From DQG towards DQG+T1+T2, one inequality at a time: NSN with N–S at 1.8 Å, (8e, 8o)

The model geometry is linear, with these bond lengths in Å: each N–S 1.46. From there N1–S and N2–S are set to 1.8 Å, the pieces moving rigidly. H is the Coulomb Hamiltonian of 8 electrons in the 8 natural orbitals of a ¹Ag CASSCF/cc-pVDZ solution, with 11 inner orbitals (4 ag, 3 b₁u, 2 b₂u, 2 b₃u) kept full. This finite model is defined by its integrals in double precision, and its lower bounds say nothing about the continuum.

Orbitals (D2h labels; main atomic weights):
1 (ag): mainly s (σ); S 3s 46%, N 2s 43%
2 (b₁u): σ(N–S); N 2p 64%, S 3p 26%
3 (b₂g), 4 (b₃g): nonbonding π; N 2p 99%
5 (b₂u), 6 (b₃u): π*(N–S); N 2p 76%, S 3p 24%
7 (ag): σ*(N–S); N 2p 81%, S 3s 16%
8 (b₁u): σ*(N–S); S 3p 46%, N 2p 34%, non-valence 11%

The determinant Φ with occupations |22220000⟩ lies at −505.9200 hartree. E is H's lowest singlet eigenvalue, in millihartree (mEh) from there, and −E will be called the correlation energy. Starting from the DQG lower bound, how much does each short violated inequality of type T1 or T2 buy?

Energy bounds are rounded outwards (lower ones down, upper ones up). The gaps and percentages that follow come from the printed numbers.

⟨H⟩ is linear in the one- and two-electron density matrices (the moments), so its minimum under conditions that every state obeys is a lower bound, here certified in interval arithmetic. The minimizing moments are called the optimum. With annihilators a, occupations n = a†a and their total N, ⟨B†B⟩ ≥ 0 for any linear combination B of monomials aa (D), a†a† (Q) or a†a (G). For aaa (T1) or a†aa (T2), the three-electron terms cancel in ⟨B†B + BB†⟩ ≥ 0. The moments are spin-invariant, and obey the sum rules ⟨X(N − 8)⟩ = ⟨XS_z⟩ = 0 for X = 1 or a†a.

Full CI (264 ¹Ag functions) gives a state Ψ with the leading weights |22220000⟩ 0.663, |22202000⟩ 0.068, |22020200⟩ 0.068, |22111100⟩ 0.055, |21211010⟩ 0.025, |21120110⟩ 0.025 and occupations 1.982, 1.837, 1.683, 1.683, 0.317, 0.317, 0.166, 0.016. Ψ proves E ≤ −345.58 and is numerically exact, so a lower bound's gap to that is its own slack. DQG gives E ≥ −379.0, a gap of 9.7% of the correlation energy, and DQG+T1+T2 gives E ≥ −351.04 (1.6%, in 1 s). Each step below finds a few monomials that expose a violation in the last optimum, imposes the condition on all their combinations (a small block of its matrix), and minimizes again. Progress is given as a share of the way from DQG to DQG+T1+T2. Moments are uncertified, and those of the DQG optimum include the occupations 1.966, 1.824, 1.696, 1.696, 0.296, 0.296, 0.196, 0.031.

Step 1. The optimum violates T1 on orbitals 3, 4 [nonbonding π] and 5, 6 [π*(N–S)]. Take B₁ = a₆↓a₄↑a₃↑ and B₂ = a₅↑a₄↓a₄↑ (braces are anticommutators).
rounded mean of | Ψ | DQG
{B₁†, B₁} = n₃↑n₄↑n₆↓ + (1−n₃↑)(1−n₄↑)(1−n₆↓) = 1 − n₃↑ − n₄↑ − n₆↓ + n₃↑n₄↑ + n₃↑n₆↓ + n₄↑n₆↓ | 0.015 | 0.001
{B₂†, B₂} = n₄↑n₄↓n₅↑ + (1−n₄↑)(1−n₄↓)(1−n₅↑) | 0.004 | −0.002
{B₁†, B₂} = −[n₄↑ + (1−n₄↑)]a†₃↑a†₆↓a₅↑a₄↓ = −a†₃↑a†₆↓a₅↑a₄↓ | −0.001 | −0.012
The last column's −0.002 for B₂ is already impossible, and the cross term makes it worse. For B = B₁ + B₂, ⟨B†B + BB†⟩ = 0.001 − 0.002 − 2×0.012 = −0.025, against 0.017 in Ψ. Then E ≥ −378.6, up by 0.4, and 1.4% of the way.

Step 2. The optimum violates T1 on orbitals 3, 4 [nonbonding π] and 5, 6 [π*(N–S)]. Take B₁ = a₆↑a₄↓a₄↑ and B₂ = a₅↓a₄↑a₃↑.
rounded mean of | Ψ | after step 1
{B₁†, B₁} = n₄↑n₄↓n₆↑ + (1−n₄↑)(1−n₄↓)(1−n₆↑) = 1 − n₄↑ − n₄↓ − n₆↑ + n₄↑n₄↓ + n₄↑n₆↑ + n₄↓n₆↑ | 0.169 | 0.200
{B₂†, B₂} = n₃↑n₄↑n₅↓ + (1−n₃↑)(1−n₄↑)(1−n₅↓) | 0.015 | 0.001
{B₁†, B₂} = −[n₄↑ + (1−n₄↑)]a†₄↓a†₆↑a₅↓a₃↑ = −a†₄↓a†₆↑a₅↓a₃↑ | 0.015 | 0.044
In the last column the cross term's size exceeds the Cauchy–Schwarz limit √(0.200×0.001) = 0.014. For B = B₁ − 3B₂, ⟨B†B + BB†⟩ = 0.200 + 9×0.001 − 6×0.044 = −0.055, against 0.214 in Ψ. Then E ≥ −378.5, up by 0.1, and 1.8% of the way.

Step 3. The optimum violates T1 on orbitals 2 [σ(N–S)], 4 [nonbonding π], 5 [π*(N–S)] and 7 [σ*(N–S)]. Take B₁ = a₇↓a₅↑a₂↑ and B₂ = a₅↓a₅↑a₄↑.
rounded mean of | Ψ | after step 2
{B₁†, B₁} = n₂↑n₅↑n₇↓ + (1−n₂↑)(1−n₅↑)(1−n₇↓) = 1 − n₂↑ − n₅↑ − n₇↓ + n₂↑n₅↑ + n₂↑n₇↓ + n₅↑n₇↓ | 0.039 | 0.049
{B₂†, B₂} = n₄↑n₅↑n₅↓ + (1−n₄↑)(1−n₅↑)(1−n₅↓) | 0.004 | −0.001
{B₁†, B₂} = [n₅↑ + (1−n₅↑)]a†₂↑a†₇↓a₅↓a₄↑ = a†₂↑a†₇↓a₅↓a₄↑ | −0.005 | −0.019
The last column's −0.001 for B₂ is already impossible, and the cross term makes it worse. For B = B₁ + 2B₂, ⟨B†B + BB†⟩ = 0.049 − 4×0.001 − 4×0.019 = −0.031, against 0.035 in Ψ. Then E ≥ −378.4, up by 0.1, and 2.1% of the way.

Step 4. The optimum violates T1 on orbitals 2 [σ(N–S)], 3 [nonbonding π], 6 [π*(N–S)] and 7 [σ*(N–S)]. Take B₁ = a₇↓a₆↑a₂↑ and B₂ = a₆↓a₆↑a₃↑.
rounded mean of | Ψ | after step 3
{B₁†, B₁} = n₂↑n₆↑n₇↓ + (1−n₂↑)(1−n₆↑)(1−n₇↓) = 1 − n₂↑ − n₆↑ − n₇↓ + n₂↑n₆↑ + n₂↑n₇↓ + n₆↑n₇↓ | 0.039 | 0.049
{B₂†, B₂} = n₃↑n₆↑n₆↓ + (1−n₃↑)(1−n₆↑)(1−n₆↓) | 0.004 | 0.001
{B₁†, B₂} = [n₆↑ + (1−n₆↑)]a†₂↑a†₇↓a₆↓a₃↑ = a†₂↑a†₇↓a₆↓a₃↑ | −0.005 | −0.020
In the last column the cross term's size exceeds the Cauchy–Schwarz limit √(0.049×0.001) = 0.007. For B = B₁ + 2B₂, ⟨B†B + BB†⟩ = 0.049 + 4×0.001 − 4×0.020 = −0.027, against 0.035 in Ψ. Then E ≥ −378.3, up by 0.1, and 2.5% of the way.

Step 5. The optimum violates T2 on orbitals 2 [σ(N–S)], 5, 6 [π*(N–S)] and 7 [σ*(N–S)]. Take B₁ = a†₅↓a₇↑a₅↑, B₂ = a†₆↓a₇↑a₆↑ and B₃ = a†₂↓a₇↑a₂↑.
rounded mean of | Ψ | after step 4
{B₁†, B₁} = n₅↑(1−n₅↓)n₇↑ + (1−n₅↑)n₅↓(1−n₇↑) = n₅↓ − n₅↑n₅↓ + n₅↑n₇↑ − n₅↓n₇↑ | 0.035 | 0.032
{B₂†, B₂} = n₆↑(1−n₆↓)n₇↑ + (1−n₆↑)n₆↓(1−n₇↑) | 0.035 | 0.031
{B₃†, B₃} = n₂↑(1−n₂↓)n₇↑ + (1−n₂↑)n₂↓(1−n₇↑) | 0.021 | 0.012
{B₁†, B₂} = [n₇↑ + (1−n₇↑)]a†₅↑a†₆↓a₆↑a₅↓ = a†₅↑a†₆↓a₆↑a₅↓ | −0.030 | −0.036
{B₁†, B₃} = [n₇↑ + (1−n₇↑)]a†₂↓a†₅↑a₅↓a₂↑ = a†₂↓a†₅↑a₅↓a₂↑ | 0.005 | 0.011
{B₂†, B₃} = [n₇↑ + (1−n₇↑)]a†₂↓a†₆↑a₆↓a₂↑ = a†₂↓a†₆↑a₆↓a₂↑ | 0.005 | 0.012
For B = B₁ + B₂ − B₃, the last column gives ⟨B†B + BB†⟩ = 0.032 + 0.031 + 0.012 − 2×0.036 − 2×0.011 − 2×0.012 = −0.043, against 0.011 in Ψ. Then E ≥ −377.1, up by 1.2, and 6.8% of the way.

Step 6. The optimum violates T1 on orbitals 2 [σ(N–S)], 3, 4 [nonbonding π], 5, 6 [π*(N–S)] and 7 [σ*(N–S)]. Take B₁ = a₇↓a₃↑a₂↑, B₂ = a₅↓a₄↑a₃↑ and B₃ = a₆↑a₃↓a₃↑.
rounded mean of | Ψ | after step 5
{B₁†, B₁} = n₂↑n₃↑n₇↓ + (1−n₂↑)(1−n₃↑)(1−n₇↓) = 1 − n₂↑ − n₃↑ − n₇↓ + n₂↑n₃↑ + n₂↑n₇↓ + n₃↑n₇↓ | 0.021 | 0.031
{B₂†, B₂} = n₃↑n₄↑n₅↓ + (1−n₃↑)(1−n₄↑)(1−n₅↓) | 0.015 | 0.011
{B₃†, B₃} = n₃↑n₃↓n₆↑ + (1−n₃↑)(1−n₃↓)(1−n₆↑) | 0.004 | 0.002
{B₁†, B₂} = −[n₃↑ + (1−n₃↑)]a†₂↑a†₇↓a₅↓a₄↑ = −a†₂↑a†₇↓a₅↓a₄↑ | 0.005 | 0.019
{B₁†, B₃} = −[n₃↑ + (1−n₃↑)]a†₂↑a†₇↓a₆↑a₃↓ = −a†₂↑a†₇↓a₆↑a₃↓ | −0.002 | −0.011
{B₂†, B₃} = [n₃↑ + (1−n₃↑)]a†₄↑a†₅↓a₆↑a₃↓ = a†₄↑a†₅↓a₆↑a₃↓ | 0.001 | 0.008
For B = B₁ − B₂ + B₃, the last column gives ⟨B†B + BB†⟩ = 0.031 + 0.011 + 0.002 − 2×0.019 − 2×0.011 − 2×0.008 = −0.032, against 0.024 in Ψ. Then E ≥ −376.8, up by 0.3, and 7.9% of the way.

Step 7. The optimum violates T1 on orbitals 3, 4 [nonbonding π] and 5, 6 [π*(N–S)]. Take B₁ = a₅↑a₃↓a₃↑ and B₂ = a₆↓a₄↑a₃↑.
rounded mean of | Ψ | after step 6
{B₁†, B₁} = n₃↑n₃↓n₅↑ + (1−n₃↑)(1−n₃↓)(1−n₅↑) = 1 − n₃↑ − n₃↓ − n₅↑ + n₃↑n₃↓ + n₃↑n₅↑ + n₃↓n₅↑ | 0.169 | 0.198
{B₂†, B₂} = n₃↑n₄↑n₆↓ + (1−n₃↑)(1−n₄↑)(1−n₆↓) | 0.015 | 0.001
{B₁†, B₂} = [n₃↑ + (1−n₃↑)]a†₃↓a†₅↑a₆↓a₄↑ = a†₃↓a†₅↑a₆↓a₄↑ | −0.015 | −0.045
In the last column the cross term's size exceeds the Cauchy–Schwarz limit √(0.198×0.001) = 0.014. For B = B₁ + 3B₂, ⟨B†B + BB†⟩ = 0.198 + 9×0.001 − 6×0.045 = −0.063, against 0.214 in Ψ. Then E ≥ −376.7, up by 0.1, and 8.2% of the way.

Step 8. The optimum violates T1 on orbitals 3, 4 [nonbonding π] and 5, 6 [π*(N–S)]. Take B₁ = a₆↑a₄↓a₄↑ and B₂ = a₅↑a₄↓a₃↑.
rounded mean of | Ψ | after step 7
{B₁†, B₁} = n₄↑n₄↓n₆↑ + (1−n₄↑)(1−n₄↓)(1−n₆↑) = 1 − n₄↑ − n₄↓ − n₆↑ + n₄↑n₄↓ + n₄↑n₆↑ + n₄↓n₆↑ | 0.169 | 0.191
{B₂†, B₂} = n₃↑n₄↓n₅↑ + (1−n₃↑)(1−n₄↓)(1−n₅↑) | 0.047 | 0.054
{B₁†, B₂} = [n₄↓ + (1−n₄↓)]a†₄↑a†₆↑a₅↑a₃↑ = a†₄↑a†₆↑a₅↑a₃↑ | −0.083 | −0.107
In the last column the cross term's size exceeds the Cauchy–Schwarz limit √(0.191×0.054) = 0.102. For B = B₁ + 2B₂, ⟨B†B + BB†⟩ = 0.191 + 4×0.054 − 4×0.107 = −0.021, against 0.025 in Ψ. Then E ≥ −376.6, up by 0.1, and 8.6% of the way.

Some later steps, taken in the same way:
step | type | the block's lowest eigenvalue | E ≥ | of the way | gap over −E
10 | T2 | −0.0085 | −376.1 | 10% | 8.8%
15 | T2 | −0.0041 | −375.5 | 13% | 8.7%
20 | T1 | −0.0021 | −374.8 | 15% | 8.5%
30 | T2 | −0.0025 | −374.5 | 16% | 8.4%
40 | T2 | −0.0032 | −373.4 | 20% | 8.1%

At step 10, withdrawing the block of step 1, 2, 3, 4, 5, 6, 7 or 8 would cost 0.1, under 0.1, 0.1, 0.1, 0.5, 0.7, under 0.1 or 0.3 mEh. After step 40, the whole matrices still have an eigenvalue of −0.014 in T1 and −0.025 in T2.